Positive kernels for the spin-½ chain with Heisenberg couplings 1/r³

Each site n ∈ ℤ has a spin Sₙ of length ½ (ħ = 1), and

H = Σₙ Σᵣ J(r) Sₙ·Sₙ₊ᵣ,

with J(r) = 1/r³ for every r ≥ 1. Bound the ground-state energy per site, e, with no cut-off on the range.

Bounds are rounded outwards (lower ones down, upper ones up), and each term of a lower bound, such as the self-energy, is rounded down. Gaps and percentages come from the printed numbers.

For a block of ℓ adjacent spins with total spin T, let Q(ℓ) = T² ≥ 0. Summed over positions, it holds each pair at distance r < ℓ with weight 2(ℓ − r), and each Sₙ² with weight ℓ. Since J = 1, 1/8, 1/27, 1/64, 1/125, 1/216, … is convex, the numbers a(ℓ) = [J(ℓ − 1) − 2J(ℓ) + J(ℓ + 1)]/2 are positive: a(4) ≈ 0.00689, a(5) ≈ 0.00213, a(6) ≈ 0.000828, a(7) ≈ 0.000376, …. Per site, the sum of a(ℓ)Q(ℓ) over ℓ ≥ 4 is ½G(0) Sₙ² + Σᵣ G(r) Sₙ·Sₙ₊ᵣ, where G equals J for r ≥ 3 and continues inwards along a straight line, G(2) = 101/1728, G(1) = 23/288 and G(0) = 175/1728. G is called a positive kernel because this operator is nonnegative. Odd blocks have half-integer spin and Q ≥ 3/4, so it is even at least (3/4)[a(5) + a(7) + …] ≥ 0.0020.

Taking that operator out of H leaves J − G = 265/288 at r = 1 and 115/1728 at r = 2, and the self-energy −(175/3456) Sₙ² = −175/4608. Apart from that constant, this is the sum of the translates of

K = (265/576) (S₁·S₂ + S₂·S₃) + (115/1728) S₁·S₃,

and so at least K's lowest level per site. The sectors of K begin at −3065/6912 ≈ −0.44343 for total spin ½ (2 multiplets) and 1705/6912 ≈ 0.247 for 3/2 (1). So e ≥ −0.4435 − 0.038 + 0.002 = −0.4795.

A matrix-product state of bond dimension 24, with blocks of over 49 spins bounded piecewise by Cauchy–Schwarz, gives e ≤ −0.4251. It has ⟨Q(4)⟩ = 0.76, ⟨Q(5)⟩ = 0.89, ⟨Q(6)⟩ = 0.84, ⟨Q(7)⟩ = 0.93 and ⟨Q(12)⟩ = 0.97. Its Σ a(ℓ)[⟨Q(ℓ)⟩ − min Q(ℓ)] over 4 ≤ ℓ ≤ 49 is 0.0066, which is 12% of the gap from −0.4251 down to −0.4795.

Using only blocks with ℓ ≥ 6 gives G(0), …, G(4) ≈ 0.0249, 0.0215, 0.0181, 0.0147, 0.01137, so J − G ≈ 0.9785, 0.1069, 0.0223, 0.0043. Sharing each remaining term unevenly among its copies on five spins gives

K = 0.2 S₁·S₂ + 0.28925 S₂·S₃ + 0.28925 S₃·S₄ + 0.2 S₄·S₅ + 0.1 S₁·S₃ − 0.0931 S₂·S₄ + 0.1 S₃·S₅ + 0.01115 S₁·S₄ + 0.01115 S₂·S₅ + 0.0043 S₁·S₅.

The sectors of K begin at −0.43935 for total spin ½, −0.258 for 3/2 and 0.278 for 5/2. So e ≥ −0.4394 − 0.0094 (self-energy) + 0.0004 (odd blocks) − 0.0001 (rounding of the couplings) = −0.4485.

Below, couplings that fit in a cluster are bounded by minimizing over density matrices with equal left and right marginals. The longer ones are each set to their least value, −0.75 J(r), or absorbed in a kernel that equals J at those distances. It is the straight line, or an optimized one that may hold any squares of weighted sums of 25 adjacent spins and reweight the odd blocks. A gap is the distance to −0.4251 as a fraction of |e| ≈ 0.4251.

spins | ΣJ beyond the cluster | bond by bond | gap | straight line | gap | optimized | gap | its time
3 | 0.077 | −0.527 | 24% | −0.4794 | 13% | −0.479 | 13% | 0.1 s
4 | 0.040 | −0.518 | 22% | −0.4794 | 13% | −0.479 | 13% | 0.1 s
5 | 0.024 | −0.465 | 9.4% | −0.4483 | 5.5% | −0.4481 | 5.4% | 0.1 s
6 | 0.016 | −0.463 | 8.9% | −0.4483 | 5.5% | −0.4481 | 5.4% | 0.1 s
7 | 0.012 | −0.447 | 5.2% | −0.438 | 3.0% | −0.438 | 3.0% | 0.5 s
8 | 0.0088 | −0.446 | 4.9% | −0.438 | 3.0% | −0.438 | 3.0% | 0.2 s
9 | 0.0069 | −0.439 | 3.3% | −0.4332 | 1.9% | −0.4332 | 1.9% | 0.7 s
10 | 0.0055 | −0.438 | 3.0% | −0.4332 | 1.9% | −0.4332 | 1.9% | 6 s

Altogether −0.4332 ≤ e ≤ −0.4251. The lower bound comes from the table's optimized entry for ten spins, by a separate certificate that is not printed. On ten spins the optimized kernel leaves a gap of 0.0081, 1.6 times smaller than the 0.0129 from bounding far bonds one by one. The kernels there, and the uncertified means of Sₙ·Sₙ₊ᵣ, are:

r | J | straight-line G | optimized G | mean with the optimized G | in the trial state
0 | – | 0.0035 | 0.0043 | – | –
1 | 1.0 | 0.0032 | 0.0041 | −0.451 | −0.443
2 | 0.13 | 0.0030 | 0.0039 | 0.184 | 0.175
3 | 0.037 | 0.0027 | 0.0036 | −0.164 | −0.141
4 | 0.016 | 0.0025 | 0.0033 | 0.121 | 0.095
5 | 0.0080 | 0.0022 | 0.0029 | −0.132 | −0.085
6 | 0.0046 | 0.0020 | 0.0025 | 0.121 | 0.066
7 | 0.0029 | 0.0017 | 0.0021 | −0.164 | −0.061
8 | 0.0020 | 0.0015 | 0.0017 | 0.184 | 0.051
9 | 0.0014 | 0.0012 | 0.0013 | −0.451 | −0.048